Extended Bose–Hubbard model on the Union Jack lattice at filling 1

Each site of the infinite Union Jack lattice (a square lattice of A sites, with a B site in every square joined to its corners) holds any number of bosons, n = b†b. An A site (1/2 of all) has 4 square bonds and 4 diagonal bonds, and a B site has 4 diagonal bonds.
H = −Σ_square K_ij − Σ_diagonal K_ij + (3/2) Σ_square n_i n_j + (3/2) Σ_diagonal n_i n_j + Σ u_i, with K_ij = b_i†b_j + h.c. and u = 3n(n − 1).
Bound e, the lowest energy per site at mean density ⟨n⟩ = 1.

Bounds and percentage ranges are rounded outwards (lower ends down, upper ends up). Gaps and other percentages come from the printed numbers.

Anderson's bound writes H as a sum of overlapping cluster Hamiltonians h, each at least its lowest level. A chemical potential handles the density: replacing u by v = u − 3n shifts e by −3. Each h conserves N = Σ n, so small N can be diagonalized (levels at or near the minimum are rounded down, to certified floors). For the tail of large N, h is bounded by a sum of one-site floors, since ±K_ij ≤ n_i + n_j, and n_i n_j ≥ 0.
A square bond has h = −K₁₂ + (3/2)n₁n₂ + (1/8)(v₁ + v₂). On |1, 1⟩, |2, 0⟩ (symmetrized) it is [3/4, −2; −2, 0]. For N = 0…5 the lowest levels are 0, −1.375, −1.6599, −0.875, 0.939, 3.697, and none is below 7.261 from there to N = 8. For whole n the floor is 0.375n² − 1.75n ≥ 2n − 9.375 on each end, so h ≥ 2N − 18.75, which is at least −0.75 from N = 9 on.
A diagonal bond, from A to B, has h = −K₁₂ + (3/2)n₁n₂ + (1/8)v₁ + ¼v₂. On |0, 2⟩, |1, 1⟩, |2, 0⟩ it is [0, −√2, 0; −√2, 3/8, −√2; 0, −√2, 0]. For N = 0…6 the lowest levels are 0, −1.58, −1.8213, −0.856, 1.093, 3.827, 7.285. For whole n the floor is 0.375n² − 1.75n ≥ 1.3n − 6.2 on A and 0.75n² − 2.5n ≥ 1.3n − 4.65 on B, so h ≥ 1.3N − 10.85, which is at least −1.75 from N = 7 on.
So e ≥ 3 − 1.6599 + 2 × (−1.8213) ≥ −2.303.

Trial states bound e from above. The best Gutzwiller product of one-site states that was found has probabilities P(0), P(1), … ≈ 0.412, 0.443, 0.129, 0.015, 0.001, <0.001, … with |⟨b⟩| = 0.85 on A, and 0.117, 0.555, 0.291, 0.035, 0.002, <0.001, … with |⟨b⟩| = 1.01 on B. From its unrounded amplitudes, on-site energy 1.761, neighbours' interaction 3.657 and hopping −4.89 give e ≤ 0.528. Products of clusters of 2 sites, holding 1/4 of the diagonal bonds, give 0.475. Those of 3 sites, holding 1/6 of the square bonds and 1/3 of the diagonal bonds, give 0.445. Those of 4 sites, holding 1/4 of the square bonds and 1/2 of the diagonal bonds, give 0.400.

In the table, a cluster's bonds first have equal weights within a class, each with its share of its ends. Then each u, n, K_ij and n_i n_j gets its own weight. The chemical potential is optimized for every entry. Sectors up to the listed N are certified one by one, on symmetric states, which hold the lowest level by Perron–Frobenius. Gaps from the reweighted bounds to 0.400 are relative to T = 4.93, the size of the hopping energy in the cluster product.
clusters | sites | N ≤ | states in the largest sector | e ≥ (equal) | e ≥ (reweighted) | gap | seconds
bonds | 2, 2 | 24 | 25 | −2.303 | −2.297 | 55% | 0.2
triangles | 3 | 14 | 64 | −1.050 | −1.050 | 29% | 0.08
two triangles on one bond | 4, 4 | 23 | 1378 | −0.658 | −0.549 | 19% | 2

Once averaged over the lattice's symmetries, a state has the same ⟨n⟩, ⟨u⟩ and ⟨K⟩ throughout each class, and reweighting exploits that. The optimum of the equally weighted two triangles on one bond has these uncertified averages (leaving out a cluster whose bonds' best weights are nearly 0, where any missing share lies):
part | averages | its best share of the class's u or K
α: 2 A sites of degree 2 | ⟨n⟩ = 0.90, ⟨u⟩ = 1.44 | 0.43
β: 1 A site of degree 3 | ⟨n⟩ = 0.93, ⟨u⟩ = 1.78 | 0.56
γ: 1 B site of degree 3 | ⟨n⟩ = 1.07, ⟨u⟩ = 1.87 | 1.00
2 square bonds α–β | ⟨K⟩ = 1.79 | 1.00
2 diagonal bonds α–γ | ⟨K⟩ = 1.89 | 0.99
1 diagonal bond β–γ | ⟨K⟩ = 1.92 | <0.01
After reweighting, ⟨u⟩ = 1.37 on A sites, ⟨u⟩ = 2.20 on B sites, ⟨K⟩ = 1.70 on square bonds and ⟨K⟩ = 1.92 to 1.93 on diagonal bonds. Leaving the weights of n, of u or of the bonds unoptimized gives −0.627, −0.616 or −0.641. With all weights free, also making equivalent sites agree on every P(n) up to n = 4 gives −0.548. Thus −0.548 ≤ e ≤ 0.400, and the Gutzwiller bound is too high by 2.5% to 22% of T.

With the hopping scaled by s, using reweighted two triangles on one bond:
s | e ≥ | Gutzwiller e ≤ | its largest |⟨b⟩|
1/4 | 2.821 | 3.001 | 0
1/2 | 1.868 | 2.619 | 0.99
3/4 | 0.754 | 1.674 | 1.01
5/4 | −1.985 | −0.754 | 1.00
3/2 | −3.469 | −2.127 | 0.98
2 | −6.451 | −5.035 | 1.02
As e is concave in s, the true hopping energy at s = 1 is at least (−6.451 − 0.4)/1 = −6.851 and at most (0.4 − 2.821)/0.75 = −3.228.